Two protons and four neutrons in the 0d5/2 shell with a Gaussian force: bounds on the lowest I = 2, T = 1 level

Two protons and four neutrons occupy one j = 5/2 orbit, a finite basis of 12 states, as in the simplest model of ²²Ne on a ¹⁶O core. In MeV,
H = −2 n₀ − 1.01 n₁ − 0.4 n₂ − 0.68 n₃ − 0.18 n₄ − 1.28 n₅,
where n_J counts the pairs of angular momentum J = 0, …, 5 (isospin 1 for even J, 0 for odd). The pair energies come, scaled and rounded, from an attraction ∝ exp(−r²/μ²) in even partial waves, and a repulsion half as strong in odd ones, with μ = 0.5 in units of the oscillator length. Bound E, the lowest of the five levels with total spin I = 2 and isospin T = 1.

Bounds are rounded outwards (lower ones down, upper ones up), and the certificate's collected terms down. Gaps and percentages come from the printed numbers.

⟨H⟩ depends only on the mean n_J ≥ 0, so minimizing it under any conditions that every state obeys bounds E from below. There are 6·5/2 = 15 pairs, so E ≥ 15·(−2) = −30. Written as a sum over pairs, T² fixes Y = n₀ + n₂ + n₄ at T(T + 1)/2 + 3·6·4/8 = 10. Likewise I² fixes X = 2 n₁ + 6 n₂ + 12 n₃ + 20 n₄ + 30 n₅ at I(I + 1) + 6·4·j(j + 1) = 6 + 210 = 216. These sum rules give −20.40, at n₀ = 67/10, n₄ = 33/10 and n₅ = 5.

The square of the rank-k multipole operator (k = 2, …, 5) can't be negative. Recoupled into pairs, it is G_k = 6 + 2 Σ R_k(J) n_J ≥ 0, with R_k(J) = −6(−1)^J{5/2 5/2 J; 5/2 5/2 k} (a 6j symbol). The isovector one (k ≥ 1) is G′_k = 18 + 2 (Σ_(J even) − 3 Σ_(J odd)) R_k(J) n_J ≥ 0. The SO(5) quasi-spin Casimir gives n₀ = [(6 − v)(12 − v)/4 + t(t + 1) − 2]/6 at seniority v and reduced isospin t. State counting allows (v, t) = (2, 1), (4, 1) and (4, 0), with n₀ = 5/3, 2/3 and 1/3, so 1/3 ≤ n₀ ≤ 5/3.

Of these 11 inequalities the minimum violates five. Each step imposes the violated one that raises the bound most. Only the closest runners-up are named, and bounds come from the unrounded minima.
1. Imposing n₀ ≤ 5/3 gives E ≥ −12.82, at n₀ = 5/3, n₂ = 151/21, n₄ = 8/7 and n₅ = 5. In its place, G₅ (which was −7.5) would give −15.29, G₃ (which was −9.2) would give −16.52 and G′₁ (which was −16) would give −16.90.
2. G′₁ = 18 − (70 n₀ − 186 n₁ + 46 n₂ − 66 n₃ − 10 n₄ + 150 n₅)/35 is −15.9 there. Imposing G′₁ ≥ 0 gives E ≥ −11.94, at n₀ = 5/3, n₁ ≈ 1.241, n₂ = 113/24, n₄ = 29/8 and n₅ ≈ 3.759. In its place, G₅ (which was −2.5) would give −12.18.
Now all 11 hold. For a certificate, subtract the conditions with rounded multipliers, collect terms, and give all 15 pairs the lowest coefficient:
H ≥ H − 1.506 (5/3 − n₀) − 0.05547 G′₁ − 0.9402 (Y − 10) − 0.009375 (X − 216)
≥ 7.9185 − 1.3233 n₀ − 1.3236 n₁ − 1.3236 n₂ − 0.8972 n₃ − 1.3236 n₄ − 1.3236 n₅
≥ 7.9185 − 15·1.3236 ≥ −11.94.
Leaving out one group at a time, the linear program falls to −13.35 without seniority and to −12.18 without the G′_k, and can spare the even-rank G_k or the odd-rank G_k.

Trial states in this sector bound E from above. One of greatest G₂, with n_J ≈ 1.54, 1.13, 4.07, 0.82, 4.39, 3.06, gives E ≤ −11.09. The best I = 2, T = 1 vector in 24 determinants (10 ms), with n_J ≈ 1.63, 1.00, 3.96, 0.98, 4.40, 3.01, gives E ≤ −11.18. The best vector's excess of 0.76 MeV over −11.94 comes from the certificate's terms (multiplier times value in the unrounded state), led by 0.4264·0.985 for n₃ (55%), 0.05547·5.07 for G′₁ (37%) and 1.506·0.0338 for (5/3 − n₀) (7%). The other 1% is rounding and smaller terms.

For O of the form a†a†a† (T1) or a†a†a (T2), the three-body terms of O†O + OO† ≥ 0 cancel, which leaves 25 matrix conditions on the n_J, of size ≤ 6. Step 2 violates twelve, above all T2 at rank 7/2 and isospin 1/2. That one implies −44 n₀ + 177 n₁ − 38 n₂ + 198 n₃ + 27 n₄ − 64 n₅ ≥ 0, where step 2 has −175, and this cut alone gives −11.60. With all 25, a minimum (uncertified) has n_J ≈ 1.67, 1.23, 4.02, 0.55, 4.31, 3.22.
conditions | E ≥ | gap | time
sum rules | −20.40 | 413% | <1 ms
linear program | −11.94 | 34% | 1 ms
+ T1 | −11.47 | 13% | 20 ms
+ T2 | −11.46 | 13% | 50 ms
Gaps to the upper bound are shares of the 2.23 MeV of binding below −8.95, the mean energy of all T = 1 states. So −11.46 ≤ E ≤ −11.18 MeV, with the lower bound from the T2 row, whose own certificate isn't printed.

For 6 nucleons and I = 2, each isospin has its own value of Y, and so its own two lower bounds and upper bound:
T | levels | linear program | + T1, T2 | E ≤
0 | 1 | −11.88 | −11.16 | −10.04
1 | 5 | −11.94 | −11.46 | −11.18
2 | 1 | −9.05 | −8.48 | −7.71
This proves that T = 1 lies lowest, by at least 0.02 MeV.